Stark shift of 3-(trifluoromethyl)pyridine at 8 kV/cm

Treat 3-(trifluoromethyl)pyridine (SMILES FC(F)(F)c1cccnc1) as a rigid rotor with principal axes a, b and c, ignoring nuclear spin and any torsion or inversion (whose tunnelling can average away a component of a real dipole). Its calculated dipole (B3LYP/def2-SVPD) is 1.68 D along the a axis, 2.03 D along the b axis and 0.05 D along the c axis. With no angular momentum about the field, a state is a function of the field's direction n = (x, y, z) in the frame (a, b, c). In GHz, with its rounded rotational constants, a coupling of 0.5034 per D·kV/cm and L = −i n×∇ on the unit sphere,

H = 2.88 L_x² + 0.949 L_y² + 0.816 L_z² − 6.77x − 8.18y − 0.2z.

Bound its lowest eigenvalue E, and how well 8 kV/cm orients the dipole. All claims are about this model, not about experiment.

Bounds, including derived ones and any figure marked "at least", are rounded outwards (lower ones down, upper ones up), and the field term's minimum is rounded down. Gaps and percentages come from the printed bounds.

The field term alone gives E ≥ −10.6201. To use the kinetic energy, take Barta's bound E ≥ min Hψ/ψ with ψ = exp(k·n). The linear part of this local energy is (1.765k_x − 6.77)x + (3.696k_y − 8.18)y + (3.829k_z − 0.2)z, and the rest is −2.88(n×k)_x² − 0.949(n×k)_y² − 0.816(n×k)_z². Cancelling the linear part, with k ≈ (3.84, 2.21, 0.0522), proves E ≥ −28.1, worse than before. The better choice k = (1.2, 1, 0.024) has

Hψ/ψ ≈ −4.652x − 4.484y − 0.1081z − 0.8165x² + 1.9584xy + 0.0547xz − 1.1767y² + 0.1382yz − 4.2466z².

Add 4.25(x² + y² + z² − 1), which is zero, and complete the squares:

3.433(x + 0.2852y + 0.00796z − 0.6775)² + 2.794(y + 0.02195z − 0.565)² + 0.001876(z − 0.473)² − 6.7181.

Done in exact fractions, this gives E ≥ −6.719.

From above, k = (1.5, 1.3, 0.03) has |⟨n⟩| = coth 2|k| − 1/(2|k|) = 0.748845, with |k| = 1.98517, and energy (0.748845/1.98517)(0.8825·1.5² + 1.848·1.3² + 1.9145·0.03² − 6.77·1.5 − 8.18·1.3 − 0.2·0.03). Hence E ≤ −5.916.

For a convergent ladder, keep the spherical harmonics up to J, and within the rest replace the field term by its minimum, about −10.6201. That lowers H and leaves only shell J + 1 coupled; higher shells lie above 0.816(J + 2)(J + 3) − 10.6201. At J = 0 the coupled levels solve E = −6.77²/[3(−8.86 − E)] − 8.18²/[3(−6.92 − E)] − 0.2²/[3(−6.79 − E)], and the bound is the least of all these.

J | lower | Ritz (upper) | gap/|E| | time
0 | −12 | 0 | 201% | 4 ms
1 | −8.2 | −4.8 | 57% | 5 ms
2 | −6.13 | −5.84 | 4.9% | 6 ms
3 | −5.967 | −5.955 | 0.20% | 6 ms
4 | −5.96224 | −5.96196 | 0.0047% | 7 ms
5 | −5.9621537 | −5.9621495 | 7.0×10⁻⁵% | 8 ms
6 | −5.9621527 | −5.9621526 | 1.7×10⁻⁶% | 10 ms

So the exponentials miss E by 13% from below and 0.77% from above, and the ladder passes them at J = 2 and J = 3. Second-order perturbation theory, −(6.77²/1.765 + 8.18²/3.696 + 0.2²/3.829)/3 = −14.69, is too low by at least 8.7. Harmonic libration about the field, with quanta 4.163 and 6.671, gives half their sum less 10.6201, or −5.203, too high by at least 0.75. Taken alone, the dipole along a gives [−3.7730, −3.7729], the dipole along b gives [−3.7145, −3.7144] and the dipole along c gives [−0.0034801, −0.0034800]; their sum is too low by at least 1.5.

E is concave in the field, and its slope against the relative field is −√(6.77² + 8.18² + 0.2²)⟨cos⟩, for the angle between dipole and field. At 7.92 and 8.08 kV/cm it is at least −5.8834 and −6.04106, against at most −5.96215 midway. So (−5.8834 + 5.96215)/0.01 ≤ √(6.77² + 8.18² + 0.2²)⟨cos⟩ ≤ (−5.96215 + 6.04106)/0.01, and for 3-(trifluoromethyl)pyridine ⟨cos⟩ lies in [0.7415, 0.7431]. The last Ritz state has ⟨n⟩ = (0.57, 0.492, 0.012), uncertified, for a dipole along (0.637, 0.77, 0.019). The next eigenvalue of this H, 1.765 above E without a field, lies in [−1.480108, −1.480105] by the last row's matrices, which is 4.48204 to 4.48205 above it.

Gaps and ratios use the printed bounds unless stated. Intermediate decimals and uncertified values are each rounded from full precision. The comparisons with E use the table's best bounds, which are tighter than the worked exponentials'.